Ising model on the two-sublattice honeycomb lattice: how to share the energy among clusters

The infinite two-sublattice honeycomb lattice consists of the integer points (x, y) with x − y ≡ 1 (type A) or 2 (type B) mod 3, with metric R² = x² + xy + y². Each site has a spin σ = ±1, and H = Σ J σᵢσⱼ, counting each pair once, with couplings labelled by symmetry class.

class | R² | example | pairs per site
1 | 1 | (1,0) to (0,1), A–B | 3/2
2 | 3 | (1,0) to (0,2), A–A | 3/2
2′ | 3 | (2,0) to (0,1), B–B | 3/2

Bound the ground-state energy per site, E₀, for (J₁, J₂, J₂′) = (−3, 1, 2), (3, 1, 1) and (4, −1, 2).

With spatial averages C = ⟨σᵢσⱼ⟩, the energy per site is E = (3/2)J₁C₁ + (3/2)J₂C₂ + (3/2)J₂′C₂′. If a cluster's energy ε averages to E over its symmetry images, then E₀ ≥ min ε. Equal shares divide each coefficient by the number of such terms in the cluster. Optimized shares, from a linear program, move weight between terms that are congruent under the lattice's symmetries. Consistent marginals also allow differences of congruent products that are not in H, which average to zero too. Every bound is checked exactly on all states. The clusters need not be nested, and a site's letter also stands for its value.

sites | cluster | terms in C₁, C₂, C₂′ | states up to symmetry
6 | a (1,0), b (2,0), c (0,1), d (2,1), e (0,2), f (1,2) | 6, 3, 3 | 20
7 | a (1,−1), b (1,0), c (2,0), d (0,1), e (2,1), f (0,2), g (1,2) | 7, 3, 5 | 80
10 | a (2,−2), b (0,−1), c (1,−1), d (3,−1), e (1,0), f (2,0), g (−1,1), k (0,1), l (2,1), m (0,2) | 9, 12, 3 | 208
12 | a (0,−2), b (2,−2), c (0,−1), d (1,−1), e (−2,0), f (−1,0), g (1,0), k (2,0), l (−1,1), m (0,1), o (−2,2), p (0,2) | 12, 9, 9 | 816

The 6-site cluster can be checked by hand. The table below lists its states up to symmetry and a flip of all spins, with their sums of the terms in C₁, C₂, C₂′, and their energies.
For (−3, 1, 2), equal shares for (C₁, C₂, C₂′) are (−3/4, 1/2, 1), which gives ε₁ ≥ −3.
For (3, 1, 1), equal shares are (3/4, 1/2, 1/2), which gives ε₂ ≥ −5/2.
For (4, −1, 2), equal shares are (1, −1/2, 1), which gives ε₃ ≥ −9/2.

abcdef | sums of its terms | 4ε₁ | 4ε₂ | 2ε₃
++++++ | 6, 3, 3 | 0 | 30 | 15
+++++− | 2, 3, −1 | −4 | 10 | −1
++++−+ | 2, −1, 3 | 4 | 10 | 11
++++−− | 2, −1, −1 | −12 | 2 | 3
+++−−+ | −2, −1, 3 | 16 | −2 | 3
+++−−− | 2, −1, −1 | −12 | 2 | 3
++−++− | −2, 3, −1 | 8 | −2 | −9
++−−++ | −2, −1, −1 | 0 | −10 | −5
++−−+− | −2, −1, −1 | 0 | −10 | −5
+−−++− | −6, 3, 3 | 36 | −6 | −9

For (−3, 1, 2), take σ = −1 only where x − y ≡ 1, 2 mod 6 (4-site cell). Its moments (C₁, C₂, C₂′) are (1/3, −1/3, −1/3), so E₀ ≤ −3. The table gives a lowest state of each cluster under equal shares, and its lower bounds. Gaps, in brackets, are relative to the ordering energy (a uniformly random configuration’s energy minus this one’s), 3. Consistent marginals gain nothing over optimized shares on these clusters. An entry “same” repeats the bound to its left.

sites | lowest state | equal | optimized
6 | ++++−− | −3 | same
7 | +++−+−+ | −106/35 (0.95%) | −3
10 | ++++++−−+− | −4 (33%) | −3
12 | ++++−−++−−+− | −37/12 (2.8%) | −3

So E₀ = −3. On 7 sites equal shares pick +++−+−+, which, averaged over the cluster's symmetries, gives ⟨cd⟩ = −1 but ⟨cg⟩ = 0, although these are congruent.

For (3, 1, 1), take σ = −1 only where x + y ≡ 0 mod 2 (4-site cell). Its moments are (−1/3, −1/3, −1/3), so E₀ ≤ −5/2. Gaps, in brackets, are relative to the ordering energy, 5/2. Consistent marginals gain nothing over optimized shares on these clusters.

sites | lowest state | equal | optimized
6 | ++−−++ | −5/2 | same
7 | +−+−++− | −191/70 (9.1%) | −5/2
10 | ++−++−−++− | −7/2 (40%) | −5/2
12 | ++−−−++−+−−+ | −8/3 (6.7%) | −5/2

So E₀ = −5/2.

For (4, −1, 2), take σ = −1 on type A and σ = +1 on type B. Its moments are (−1, 1, 1), so E₀ ≤ −9/2. Gaps, in brackets, are relative to the ordering energy, 9/2. Consistent marginals gain nothing over optimized shares on these clusters.

sites | lowest state | equal | optimized
6 | ++−++− | −9/2 | same
7 | ++−−++− | −363/70 (15%) | −9/2
10 | ++−++−−++− | −37/6 (37%) | −9/2
12 | +++−+−+++−++ | −11/2 (22%) | −9/2

So E₀ = −9/2. On 7 sites equal shares pick ++−−++−, which gives ⟨ac⟩ = −1 but ⟨cg⟩ = 1.

The linear programs for the two largest clusters took 0.08 s on 10 sites and 0.3 s on 12 sites.